Stability against breakup of charges (−2, −2, +3, +2, −1) of masses (2, 2, 1, 1, 1)

Five point charges move in continuous three-dimensional space, with H = Σ pᵢ²/2mᵢ + Σᵢ<ⱼ qᵢqⱼ/rᵢⱼ and ħ = 1. Particles 1 to 5 have charges −2, −2, +3, +2, −1 and masses 2, 2, 1, 1, 1. E is the bottom of the spectrum, at zero total momentum, with identical particles symmetric in space. Labels such as 13 name groups of particles. Is there a bound state, and by how much?

All bounds are rounded outwards (lower ones down, upper ones up), with T rounded up. Percentages come from the printed numbers and, except the first trial function's, are rounded down.

By the HVZ theorem the continuum starts at the lowest breakup into two fragments. A trial energy proves binding only against lower bounds on those. A fragment with no attraction counts as 0, and a pair with attraction −g/r and ν = 1/mᵢ + 1/mⱼ has −g²/(2ν). Triples are bounded below by a verified local energy (Barta) or by their pairs, and quadruples by a splitting into triples. Upper bounds come from Gaussians or from their own breakups. Rounded outwards:
13, 23: g = 6, ν = 1.5, energy −12
14, 24: g = 4, ν = 1.5, energy [−5.3334, −5.3333]
35: g = 3, ν = 2, energy −2.25
45: g = 2, ν = 2, energy −1
123: [−16.0340, −15.9965], at least 33% below its pair 13
124: [−5.6706, −5.6429], at least 5.8% below its pair 14
134, 234: [−12.0194, −12.0000], not shown to be below its pair 13
135, 235: [−12.4167, −12.3897], at least 3.2% below its pair 13
145, 245: [−5.3419, −5.3333], not shown to be below its pair 14
345: [−2.2554, −2.2500], not shown to be below its pair 35
1234: [−20.6530, −18.5758]
1235: [−16.2407, −15.9965]
1245: [−5.9435, −5.6429]
1345, 2345: [−13.1478, −13.0000]

The breakups, up to symmetry, are:
fragments | their charges | energy
1234 + 5 | +1, −1 | [−20.6530, −18.5758]
135 + 24 | 0, 0 | [−17.7501, −17.7230]
145 + 23 | −1, +1 | [−17.3419, −17.3333]
123 + 45 | −1, +1 | [−17.0340, −16.9965]
1235 + 4 | −2, +2 | [−16.2407, −15.9965]
1345 + 2 | +2, −2 | [−13.1478, −13.0000]
134 + 25 | +3, −3 | [−12.0194, −12.0000]
124 + 35 | −2, +2 | [−7.9206, −7.8929]
1245 + 3 | −3, +3 | [−5.9435, −5.6429]
345 + 12 | +4, −4 | [−2.2554, −2.2500]
125 + 34 | −5, +5 | 0
The lowest is 1234 + 5. If the lowest breakup has oppositely charged fragments, their 1/r tail binds them. So it's enough to get below the breakups whose fragments aren't oppositely charged, which lie at or above −17.7501 (135 + 24). The fragments 1234 + 5 already do, so the system is bound whatever a trial function gives.

A first trial function is exp(−Σ aᵢⱼrᵢⱼ²), with a₁₃ = a₂₃ = 2.6, a₁₄ = a₂₄ = 0.40, a₃₅ = 0.038, a₄₅ = 0.075 and the rest zero. Its kinetic energy is (3/2)Σaν ≈ (3/2)(2 × 2.6 × 1.5 + 2 × 0.40 × 1.5 + 0.038 × 2 + 0.075 × 2) ≈ 13.84. Each ⟨1/r⟩ is √(8/(πΩ)), where Ω is the pair's resistance in a network of conductances aᵢⱼ: Ω₁₂ = 0.6667, Ω₁₃ = Ω₂₃ = 0.3581, Ω₁₄ = Ω₂₄ = 1.379, Ω₁₅ = Ω₂₅ = 9.574, Ω₃₄ = 1.392, Ω₃₅ = 9.463, Ω₄₅ = 9.007. The potential energy is 4 × 1.954 − 12 × 2.667 − 8 × 1.359 + 4 × 0.5157 + 6 × 1.353 − 3 × 0.5187 − 2 × 0.5317 ≈ −27.50. The total, about −13.66, is 34% short of −20.6530.

Sums of such Gaussians, symmetrized and with every aᵢⱼ locally optimized as a random search adds terms, under a growing cap on their widths, give in ball arithmetic the upper bounds U. Margins are relative, and rounded down.
Gaussians | U | margin below −20.6530 | below −18.5758 (no proof) | seconds
1 | −15.69 | −24.1% | −15.6% | 0.04
4 | −18.06 | −12.6% | −2.78% | 0.2
12 | −18.75 | −9.22% | 0.937% | 0.8
35 | −18.9383 | −8.31% | 1.95% | 2.0
100 | −18.9899 | −8.06% | 2.22% | 5.4
300 | −19.0004 | −8.01% | 2.28% | 25

The system is bound, as argued above. But U doesn't get below −20.6530, so no least binding energy is proved. A separate splitting of H into triples gives E ≥ −22.552, so the binding energy is at most 3.98.

In the last trial state (⟨1/r⟩ is rounded so as to raise the energy, and ⟨r⟩ is uncertified):
pairs | qᵢqⱼ | ⟨1/r⟩ | ⟨r⟩ | ⟨r⟩ of the pair alone
12 | +4 | 1.9042 | 0.681 | –
13, 23 | −6 | 3.1549 | 0.512 | 0.375
14, 24 | −4 | 1.9173 | 0.783 | 0.563
15, 25 | +2 | 0.73191 | 1.89 | –
34 | +6 | 1.4172 | 0.908 | –
35 | −3 | 0.76638 | 1.88 | 1.00
45 | −2 | 0.77562 | 1.89 | 1.50
Its potential energy is thus V ≤ −37.999, and its kinetic energy is found to be T ≤ 6.6405/m₁ + 6.6405/m₂ + 9.1840/m₃ + 2.8253/m₄ + 0.35081/m₅. For other masses the same state, best dilated, gives E ≤ −V²/(4T). That proves binding if it's below each breakup whose fragments don't have opposite charges, since a 1/r tail binds any that do. For a fragment of three or more, lighter particles keep the lower bound, and ones f times as heavy at worst multiply it by f. For example:
change | T | E ≤ | those breakups ≥ | verdict
m₁ × 0.8 | 19.831 | −18.202 | −17.751 (135 + 24) | bound
m₁ × 1.25 | 18.337 | −19.685 | −20.855 (135 + 24) | undecided
m₃ × 0.8 | 21.297 | −16.949 | −17.751 (135 + 24) | undecided
m₃ × 1.25 | 17.164 | −21.031 | −20.855 (135 + 24) | bound
m₄ × 0.8 | 19.707 | −18.317 | −16.989 (135 + 24) | bound
m₄ × 1.25 | 18.436 | −19.580 | −18.571 (135 + 24) | bound
m₅ × 0.8 | 19.089 | −18.910 | −17.751 (135 + 24) | bound
m₅ × 1.25 | 18.931 | −19.068 | −20.855 (135 + 24) | undecided
m₁ and m₂ × 0.8 | 20.661 | −17.471 | −17.340 (135 + 24) | bound
m₁ and m₂ × 1.25 | 17.673 | −20.425 | −21.236 (135 + 24) | undecided